The order of the levels of a Coulomb potential with delayed screening

In the continuum in three dimensions, H = −½∇² + V(r) in atomic units, with V(r) = −(1/r + 0.1)e^(−0.1r). A level's label starts with its number of radial nodes plus ℓ + 1. In what order do the lowest levels come, and how short a proof does each step have?

Bounds are rounded outwards (lower ones down, upper ones up), and each staircase's heights away from the curve that it bounds, sometimes with an extra margin. Gaps between levels come from the printed numbers.

At a fixed energy ε, w = √r times the radial function obeys w″ = Qw in the variable ln r, with Q = (ℓ + ½)² + 2r²(V − ε). By Sturm's theorem its zeros count the sector's levels below ε, and raising Q can only remove zeros. So a staircase above Q can prove that one level is below ε, and a staircase below Q that the next is above. The table lists consecutive levels from a validated integration, with the running number of states, not counting spin. It then gives the gap to the next level, between the middles of their intervals and relative to the lower one's binding energy, a separating ε, and the fewest steps found for the two staircases, with at most 60 each and round radii.

level | E between | states | gap | ε | steps
1s | −0.4935 and −0.4934 | 1 | 78% | −0.22 | 5 + 2
2p | −0.10810 and −0.10809 | 4 | 2.0% | – | none found
2s | −0.10589 and −0.10588 | 5 | 71% | −0.042 | 6 + 3
3d | −0.03044 and −0.03043 | 10 | 3.6% | – | none found
3p | −0.029326 and −0.029325 | 13 | 2.4% | – | none found
3s | −0.028625 and −0.028624 | 14 | 84% | −0.012 | 11 + 13
4s | −0.004453 and −0.004452 | 15 | 3.1% | – | none found
4p | −0.004315 and −0.004314 | 18 | 11% | – | none found
4d | −0.003861 and −0.003860 | 23 | – | – | –

On a step of height ±k², let a be k times its length in ln r. Then y = w′/w becomes k(y + k tanh a)/(k + y tanh a) for +k², and k(y − k tan a)/(k + y tan a) for −k². A finite first step starts w at y = k, and the last step adds a zero if it's entered with y < −k. A wall is an infinitely high step, which starts w at zero or ends the count. Each row gives the radius where a step ends, its height (proved in interval arithmetic), a, the new y and the zeros so far. The proof itself uses unrounded a and y.

For 1s < −0.22, Q = 0.25 + 0.44r² + (−2r − 0.2r²)e^(−0.1r), and a staircase above Q must give at least one zero:
r | height | a | y | zeros
0.42 | 0.26 | – | 0.5099 | 0
0.93 | −0.51 | 0.5677 | 0.03743 | 0
3.3 | −1.22 | 1.399 | −5.291 | 0
6.2 | 6.36 | 1.590 | 3.192 | 1
∞ | wall | – | – | 1

For 2p > −0.22, Q = 2.25 + 0.44r² + (−2r − 0.2r²)e^(−0.1r), and a staircase below Q must give no zeros:
r | height | a | y | zeros
20 | 0.0701 | – | 0.2648 | 0
∞ | 162.0097 | – | k ≈ 12.73 | 0

For 2s < −0.042, Q = 0.25 + 0.084r² + (−2r − 0.2r²)e^(−0.1r), and a staircase above Q must give at least two zeros:
r | height | a | y | zeros
0.45 | 0.26 | – | 0.5099 | 0
0.98 | −0.63 | 0.6178 | −0.03712 | 0
4.1 | −1.62 | 1.822 | 4.427 | 1
10 | −6.01 | 2.186 | −5.074 | 1
17 | 7.76 | 1.478 | 3.997 | 2
∞ | wall | – | – | 2

For 3d > −0.042, Q = 6.25 + 0.084r² + (−2r − 0.2r²)e^(−0.1r), and a staircase below Q must give no zeros:
r | height | a | y | zeros
3.3 | 0.85 | – | 0.9220 | 0
13 | −1.46 | 1.657 | −1.902 | 0
∞ | 4.14 | – | k ≈ 2.035 | 0

For 3s < −0.012, Q = 0.25 + 0.024r² + (−2r − 0.2r²)e^(−0.1r), and a staircase above Q must give at least three zeros:
r | height | a | y | zeros
0.23 | 0.3 | – | 0.5477 | 0
0.48 | −0.2 | 0.3290 | 0.2786 | 0
0.79 | −0.7 | 0.4169 | −0.08012 | 0
1.15 | −1.3 | 0.4281 | −0.6203 | 0
3.2 | −2 | 1.447 | 4.742 | 1
4.4 | −5.6 | 0.7536 | 0.8753 | 1
6.1 | −7.4 | 0.8887 | −1.772 | 1
17 | −9.5 | 3.159 | −1.844 | 2
22.5 | −3 | 0.4855 | −6.294 | 2
36 | 22.4 | 2.224 | 5.585 | 3
∞ | wall | – | – | 3

For 4s > −0.012, Q = 0.25 + 0.024r² + (−2r − 0.2r²)e^(−0.1r), and a staircase below Q must give at most three zeros:
r | height | a | y | zeros
0.074 | 0.1 | – | 0.3162 | 0
0.17 | −0.1 | 0.2630 | 0.1821 | 0
0.275 | −0.3 | 0.2634 | 0.03151 | 0
0.42 | −0.6 | 0.3280 | −0.2289 | 0
0.68 | −1.1 | 0.5054 | −0.9204 | 0
0.99 | −1.7 | 0.4897 | −2.590 | 0
2.45 | −4.4 | 1.901 | 0.7677 | 1
3.1 | −5.5 | 0.5519 | −0.5628 | 1
4.2 | −7.2 | 0.8149 | −4.385 | 1
19 | −12.3 | 5.294 | 0.3291 | 3
23 | −7.6 | 0.5267 | −1.191 | 3
29 | −2.3 | 0.3515 | −2.455 | 3
∞ | 7.9 | – | k ≈ 2.811 | 3